Is there a gap in a four-state chain with the moves 01 ↔ 23 and 03 ↔ 11?

Each site of an infinite chain has the states |0⟩, |1⟩, |2⟩, |3⟩, and H = Σhᵢ, where hᵢ acts on 2 consecutive sites as P₁ + P₂, with orthogonal projectors on
P₁: 2|01⟩ − |23⟩
P₂: 2|03⟩ − 3|11⟩
Bound Δ, the infimum of the positive spectrum over all finite defects and domain walls between zero-energy states.

All bounds are rounded outwards (lower ones down, upper ones up). The percentage width comes from the printed bounds, as does the percentage after “at least”, which is rounded down.

The moves conserve the count N(1) − N(2) + 2N(3). Up to period 3, the repeating patterns on which no term acts are 0, 2, 3, 02, 12, 13, 002, 021, 022, 122, 132 and 133.

Upper bounds. H maps a finite defect in such patterns only to other shapes and positions of it, and any positive level among these is at least Δ. A search of thousands of defects for low levels gave these examples:
- …000 333…, …000 11 333… and …000 231 333… form a closed class, which stays in place. On it 65H = [[20,−30,0], [−30,97,−26], [0,−26,13]]. Here there is 1 zero mode, and the next level is (65 − 6√65)/65 ≤ 0.2558.
- …000 31 000…, …000 111 000…, …000 103 000…, …000 2311 000… and …000 2303 000… form a closed class, which stays in place. On it 65H = [[20,−30,0,0,0], [−30,142,−30,−26,0], [0,−30,72,0,−26], [0,−26,0,58,−30], [0,0,−26,−30,33]]. Here there is 1 zero mode, and the next level is at most 0.2247, a root of 845x³ − 3380x² + 3352x − 592.
- …000 30310 333… belongs to a closed class of 34 shapes, which stays in place. Here there is 1 zero mode, and the next level is at most 0.1616.

On 3 sites, h₁+h₂ splits the strings on which it acts into connected classes:
001 023 (and 11 more with this spectrum): [[4,−2], [−2,1]]/5, eigenvalues 0, 1
003 011 231: [[20,−30,0], [−30,97,−26], [0,−26,13]]/65, characteristic polynomial x(65x² − 130x + 29), eigenvalues 0, (65 − 6√65)/65, (65 + 6√65)/65
031 103 111: [[4,0,−6], [0,4,−6], [−6,−6,18]]/13, eigenvalues 0, 4/13, 22/13

A short certificate, checked exactly, is M = 0.25{h₁,h₂} + 0.5{h₂,h₃} + 0.25{h₃,h₄} + 0.5{h₁,h₃} + 0.5{h₂,h₄} + {h₁,h₄} + ΣᵢΣ_P aᵢ(P) Pᵢ ≥ 0, where h = ΣP:
projector | a₁, a₂, a₃, a₄ | 1 − Σa
P₁ | 0.12, 0.4, 0.35, 0.05 | 0.08
P₂ | 0.1, 0.35, 0.35, 0.12 | 0.08
The anticommutators have total weight 1 at each distance up to 3, as in H², and farther terms commute and have products ≥ 0. So the translates of M add up to at most H² − 0.08H, and Δ ≥ 0.08.

Lower bounds. Let εₘ be the least nonzero level of m consecutive terms with open ends. Terms more than 1 apart commute, so their products are ≥ 0, and ‖h‖ ≤ 1. Squaring the block and adding its translates, as Knabe did, then gives Δ ≥ (mεₘ − 1)/(m − 1), which no length below makes positive. Gosset and Mozgunov's weights j(m + 1 − j) on the terms give (35/32)(ε₅ − 1/7) at m = 5. More flexibly, a semidefinite program makes Σᵢⱼhᵢhⱼ/(m − |i − j|) − γΣhᵢ/m + Y⊗1 − 1⊗Y ≥ 0 on the block, where Y acts on the excited states of m − 1 terms, within each class of strings that they connect. Over all translates Y cancels and only distant products are missing, so H² ≥ γH and Δ ≥ γ.
m | largest matrix | εₘ ≥ | in the class of | Gosset–Mozgunov | unknowns in Y | γ | seconds
2 | 3 | 0.2557 | 003 | none | 2 | fails (≈ −0.38) | 0.03
3 | 5 | 0.2246 | 0031 | none | 18 | 0.0569 | 0.3
4 | 8 | 0.1971 | 00303 | none | 122 | 0.127 | 1
5 | 13 | 0.1816 | 003031 | 0.0423 | 738 | 0.127 | 7

What mattered at m = 5. Each version of that inequality is limited by a worst block state (uncertified), whose products at distance 0, 1, … add up to about the best γ, in units of its energy. With Y = 0 it has 15, 31, 20, 25, 9% of its energy on successive terms, whereas Y forces equal shares.
version | % of its energy in the leading parts of h | products by distance | γ
Y = 0 | P₂: 85, P₁: 15 | 1.0000, −1.1181, 0.1337, 0.0004, 0.0002 | 0.0161
no products beyond distance 1 | P₂: 100 | 1.000, −1.065 | none
full | P₂: 100 | 1.000, −0.972, 0.099, ≈0, ≈0 | 0.127

So 0.127 ≤ Δ ≤ 0.1616, a width of 21% of the upper bound. The level ε₅ exceeds Δ by at least 12%.